NH⁷⁺ at a bond length of 1.5, 4dσ state: a lower bound for an excited state, by cutting at its nodes

An electron moves around two fixed nuclei on the z axis: A, of charge 7, at z = −0.75, and B, of charge 1, at z = 0.75. Its distances are a from A and b from B. In atomic units, without the constant Coulomb energy between A and B,
  H = −∇²/2 + V, with V = −7/a − 1/b.
Use the prolate spheroidal coordinates λ = 2(a + b)/3 and μ = 2(a − b)/3, and let p = λ² − μ², so that λ ≥ 1, −1 ≤ μ ≤ 1 and V = 8μ/p − 32λ/(3p). The eigenfunctions with angular momentum 0 about the axis can be taken to be a function of λ times a function of μ. E is the energy of the one with one node in λ and two nodes in μ, named here by its united-atom limit. Numerically, E ≈ −2.12709 (computed). The task is to prove E ≥ −2.136 without a basis set.

On functions of λ and μ, 1.125p(H + 2.136) acts as the sum of
  L = −(λ² − 1)∂²/∂λ² − 2λ∂/∂λ + 2.403λ² − 12λ and
  M = −(1 − μ²)∂²/∂μ² + 2μ∂/∂μ + 9μ − 2.403μ².
Let F be L's eigenvalue with one node, and G be M's with two nodes. If −2.136 is replaced by a higher energy, F + G falls, because p > 0, and it vanishes at E. So the claim is that F + G ≥ 0. Numerically F ≈ −6.5066 and G ≈ 6.5524, so the two lower bounds can afford to lose 0.0458 between them.

To bound an eigenvalue with n nodes, cut the range at any n points. Vanishing there is n conditions, so by the min–max principle the eigenvalue is at least the lowest of the pieces' own lowest eigenvalues, for functions that vanish at the cuts. Nothing is lost if the cuts are at the true nodes. By Barta's inequality, a piece's lowest eigenvalue is at least the infimum of w = Lφ/φ, or Mφ/φ, for any smooth φ that is positive inside it. Take φ to be exp(−S) times a factor that vanishes at the cuts, with separate coefficients in S on each piece. Each round works on one variable, and first tries moving its cuts, if any are free to move. If there are none, or that wins back too little of the loss, it adds a term instead. The terms to try are drawn at random from a short list, with some constants sized from the computed mean of λ on its outermost piece. They are judged by the total over the pieces, since moving the cuts can share out a gain. Optimized values are only computed. The losses come from the printed numbers, as does the final percentage, which is rounded up.

A hydrogen-like 4d orbital with this energy has its radial node at r ≈ 1.45. At that distance from the axis in the midplane, λ = √(1 + 16r²/9), so first cut at λ = 2.2.
On 1 ≤ λ ≤ 2.2, with φ = (2.2 − λ) exp(−αλ),
  w = −α²(λ² − 1) + (2α − 12)λ + 2.403λ² − 2α(λ² − 1)/(2.2 − λ) + 2λ/(2.2 − λ).
The best choice is α ≈ 0.194, for which inf w ≈ −8.55.
On λ ≥ 2.2, with φ = (λ − 2.2) exp(−αλ),
  w = −α²(λ² − 1) + (2α − 12)λ + 2.403λ² + 2α(λ² − 1)/(λ − 2.2) − 2λ/(λ − 2.2).
The best choice is α ≈ 1.02, for which inf w ≈ −4.87.

First cut μ at the nodes of the united atom's spherical harmonic, μ = −0.58 and 0.58. With only μ in S, some piece has no bound (computed), so include μ² too.
On −1 ≤ μ ≤ −0.58, with φ = (−0.58 − μ) exp(−αμ − βμ²),
  w = 2β(1 − μ²) + (9 − 2α)μ − (4β + 2.403)μ² − 2α(1 − μ²)/(−0.58 − μ) − 2μ/(−0.58 − μ) − 4βμ(1 − μ²)/(−0.58 − μ) − (1 − μ²)(α + 2βμ)².
The best choice is α ≈ 0.318 and β ≈ −0.479, for which inf w ≈ −4.1.
On −0.58 ≤ μ ≤ 0.58, with φ = (0.58 + μ)(0.58 − μ) exp(−αμ − βμ²),
  w = 2β(1 − μ²) + (9 − 2α)μ − (4β + 2.403)μ² − (6μ² − 2)/((0.58 + μ)(0.58 − μ)) − 4αμ(1 − μ²)/((0.58 + μ)(0.58 − μ)) − 8βμ²(1 − μ²)/((0.58 + μ)(0.58 − μ)) − (1 − μ²)(α + 2βμ)².
The best choice is α ≈ 0.414 and β ≈ −0.368, for which inf w ≈ 4.7.
On 0.58 ≤ μ ≤ 1, with φ = (μ − 0.58) exp(−αμ − βμ²),
  w = 2β(1 − μ²) + (9 − 2α)μ − (4β + 2.403)μ² + 2α(1 − μ²)/(μ − 0.58) + 2μ/(μ − 0.58) + 4βμ(1 − μ²)/(μ − 0.58) − (1 − μ²)(α + 2βμ)².
The best choice is α ≈ −1.22 and β ≈ 0.408, for which inf w ≈ 12.2.

Round 1. The bounds lose 2.0 on F and 11 on G, so work on G. The lowest piece is −1 ≤ μ ≤ −0.58. A piece's level rises as it shrinks, so adjust the cuts numerically, towards equal bounds. Rounded, the new cuts are at μ = −0.8413 and −0.1125, and inf w on the pieces is 6.464, 6.466 and 6.465.

Round 2. The bounds lose 2.0 on F and 0.088 on G, so work on F. The lowest piece is 1 ≤ λ ≤ 2.2. A piece's level rises as it shrinks, so adjust the cut numerically, towards equal bounds. Rounded, the new cut is at λ = 1.9, and inf w on the pieces is −7.20 and −7.28.

Round 3. The bounds lose 0.77 on F and 0.088 on G, so work on F. An attempt to move the cut gains little. The piece whose bound is furthest below its own computed level is λ ≥ 1.9, where the best S is about 1.05λ, for which w is 9.50, −4.77, −7.26, −1.79 and 41.64 at λ = 2, 2.4, 3.2, 5.2 and 9.2. Try another term in S:
  term | inf w on each piece
  1/λ | −6.89, −6.36
  λ² | −6.92, −7.28
  λ³ | −6.97, −7.28
  ln(5 + λ) | −6.89, −6.70
  ln(1 + λ) | −6.85, −6.15
On the unbounded piece, λ² or λ³ would send w to −∞, so neither is ever used there, and the last entry in such a row is just the old bound.
Keep ln(1 + λ), which has the highest total, so that S = αλ + β ln(1 + λ).

Round 4. The bounds lose 0.34 on F and 0.088 on G, so work on F. The lowest piece is 1 ≤ λ ≤ 1.9. A piece's level rises as it shrinks, so adjust the cut numerically, towards equal bounds. Rounded, the new cut is at λ = 1.845, and inf w on the pieces is −6.569 and −6.571.

Round 5. The bounds lose 0.064 on F and 0.088 on G, so work on G. An attempt to move the cuts gains little. The piece whose bound is furthest below its own computed level is −0.1125 ≤ μ ≤ 1, where the best S is about 0.5848μ + 0.19μ², for which w is 69.879, 6.725, 6.466, 6.547 and 6.520 at μ = −0.1, 0.2, 0.4, 0.7 and 0.9. Try another term in S:
  term | inf w on each piece
  μ⁶ | 6.472, 6.468, 6.518
  1/(2 − μ) | 6.472, 6.471, 6.532
  μ³ | 6.472, 6.470, 6.557
  ln(1 + μ²) | 6.472, 6.470, 6.563
  ln(2 + μ) | 6.472, 6.469, 6.569
Keep ln(2 + μ), which has the highest total, so that S = αμ + βμ² + γ ln(2 + μ).

Round 6. The bounds lose 0.064 on F and 0.083 on G, so work on G. The lowest piece is −0.8413 ≤ μ ≤ −0.1125. A piece's level rises as it shrinks, so adjust the cuts numerically, towards equal bounds. Rounded, the new cuts are at μ = −0.84194 and −0.11727, and inf w on the pieces is 6.5435, 6.5440 and 6.5439.

Round 7. The bounds lose 0.064 on F and 0.0089 on G, so work on F. An attempt to move the cut gains little. The piece whose bound is furthest below its own computed level is λ ≥ 1.845, where the best S is about 1.55016λ − 2.087 ln(1 + λ), for which w is −2.390, −6.262, −6.571, −5.999 and −3.904 at λ = 1.9, 2.3, 3.1, 5.2 and 9.2. Try another term in S:
  term | inf w on each piece
  λ² | −6.553, −6.571
  1/λ | −6.553, −6.454
  1/(1 + λ) | −6.552, −6.436
Keep 1/(1 + λ), which has the highest total, so that S = αλ + β ln(1 + λ) + γ/(1 + λ).

Round 8. The bounds lose 0.045 on F and 0.0089 on G, so work on F. The lowest piece is 1 ≤ λ ≤ 1.845. A piece's level rises as it shrinks, so adjust the cut numerically, towards equal bounds. Rounded, the new cut is at λ = 1.83666, and inf w on the pieces is −6.5074 and −6.5074.

The bounds are now about −6.5074 and 6.5435, whose sum is safely positive. So it is enough to prove F ≥ −6.53 and G ≥ 6.53. On each piece, try subsets of the terms, and keep the fewest that leave room for rounding. Round their coefficients one at a time, optimizing the rest again. With these rounded coefficients, each piece's inequality is one for a polynomial on an interval, and is proved by Bernstein subdivision:
  1 ≤ λ ≤ 1.83666: φ = (1.83666 − λ) exp(−S) with S = 1.17λ + 3.3/(1 + λ) gives w ≥ −6.53
  λ ≥ 1.83666: φ = (λ − 1.83666) exp(−S) with S = 1.548λ − 1.83 ln(1 + λ) + 1/(1 + λ) gives w ≥ −6.53
  −1 ≤ μ ≤ −0.84194: φ = (−0.84194 − μ) exp(−S) with S = 3.85μ + 1.6μ² + 2 ln(2 + μ) gives w ≥ 6.53
  −0.84194 ≤ μ ≤ −0.11727: φ = (0.84194 + μ)(−0.11727 − μ) exp(−S) with S = 1.496μ − 0.01μ² gives w ≥ 6.53
  −0.11727 ≤ μ ≤ 1: φ = (0.11727 + μ) exp(−S) with S = 3.84μ − 0.3μ² − 7 ln(2 + μ) gives w ≥ 6.53
Hence F + G ≥ 0, and E ≥ −2.136, which is within 0.42% of the computed E.